Temple's bound with a proved gap for a 12-site piece of the triangular lattice in the Hubbard model

The sites, with one orbital each, lie on a triangular grid:

 1   2   3   4   5
       6   7       8   9
            10  11  12

The 17 nearest-neighbour bonds are 1–2–3–4–5, 6–7, 8–9, 10–11–12, 2–6, 3–6, 3–7, 4–7, 5–8, 7–10, 8–11, 8–12 and 9–12. The Hamiltonian is H = −t Σ hᵢⱼ + U Σ nᵢ↑nᵢ↓, where hᵢⱼ = Σσ (c†ᵢσ cⱼσ + h.c.) hops along a bond. Here t = 1 and U = 3, so energies are in units of t.

With four electrons and total spin 0, this finite lattice model has 1,716 multiplets, with energies E₀ ≤ E₁ ≤ …. We bound E₀ from both sides, using only products of the Hamiltonian with vectors.

Bounds are rounded outwards: lower ones (including Temple's ρ) down, and upper ones (the mean energies) up. Differences and percentages come from the printed numbers.

Temple's inequality says that a state with mean energy m and variance σ² gives E₀ ≥ m − σ²/(ρ − m), provided that m < ρ ≤ E₁. It follows from ⟨(H − E₀)(H − ρ)⟩ ≥ 0. A Ritz value for E₁ is an upper bound, so it can't serve as ρ. But the repulsion is positive, so no level Eⱼ falls as U grows, and at U = 0 all are known. The one-electron levels are −3.1452, −2.7127, −1.2822, −1.0684, −0.4159, 0.2104, 0.4620, 1, 1.3010, 1.5968, 1.8382 and 2.2161. Listing their occupations from the lowest up, the free singlets begin:

level | occupations | energy
E₀ | 22 | −11.7158
E₁ | 211 | −10.2853
E₂ | 2101 | −10.0715
E₃ | 121 | −9.8528
E₄ | 1201 | −9.6390
E₅ | 21001 | −9.4190

So ρ = −10.286 is valid at U = 3. The trial states are Lanczos vectors grown from the free ground singlet, which has Σ⟨nᵢ↑nᵢ↓⟩ = 0.0002 + 0.0164 + 0.0780 + 0.0168 + 0.0034 + 0.0387 + 0.0518 + 0.0993 + 0.0226 + 0.0024 + 0.0386 + 0.0650 = 0.4332, and so m ≈ −11.7158 + 3×0.4332. The tridiagonal matrix begins with −10.42, −1.27, 0.83, 2.58, −1.09 on its diagonal and 1.74, 2.63, 7.01, 3.89 beside it. Lehmann's bound is Temple's for the vector of the same Krylov space that makes it highest. Widths are shares of the 0.355 that m gains in all.

Lanczos steps | m ≥ E₀ | σ² | ρ − m | Temple | width | Lehmann | width
0 | −10.416 | 3.026 | 0.130 | −33.7 | 6559% | −33.7 | 6559%
1 | −10.735 | 0.2266 | 0.449 | −11.24 | 142% | −11.21 | 134%
2 | −10.756 | 0.0936 | 0.470 | −10.96 | 57% | −10.90 | 41%
3 | −10.767 | 0.0180 | 0.481 | −10.805 | 11% | −10.796 | 8.2%
4 | −10.769 | 0.00794 | 0.483 | −10.786 | 4.8% | −10.780 | 3.1%
6 | −10.7708 | 0.00185 | 0.4848 | −10.7747 | 1.1% | −10.7727 | 0.54%
8 | −10.77118 | 0.000336 | 0.48518 | −10.77188 | 0.20% | −10.77154 | 0.10%
10 | −10.771235 | 0.0000384 | 0.485235 | −10.771315 | 0.023% | −10.771284 | 0.014%
12 | −10.771240 | 0.0000034 | 0.485240 | −10.771248 | 0.0023% | −10.771246 | 0.0017%

Taking E₀ ≈ −10.771240, after one step the upper bound is off by 0.036 and Temple's by 0.47. The inequality allows the admixed states to sit at ρ, 0.485 above E₀, while their typical excitation energy σ²/(m − E₀) is 0.2266/0.036 ≈ 6.3. The numerical E₁ ≈ −9.547 in place of ρ would narrow Temple's last bracket by a factor of 2.52. Temple's last bound is −10.771248, and Lehmann's best gives −10.771246 ≤ E₀ ≤ −10.771240. This singlet is nondegenerate, with the next at least 0.485240 higher.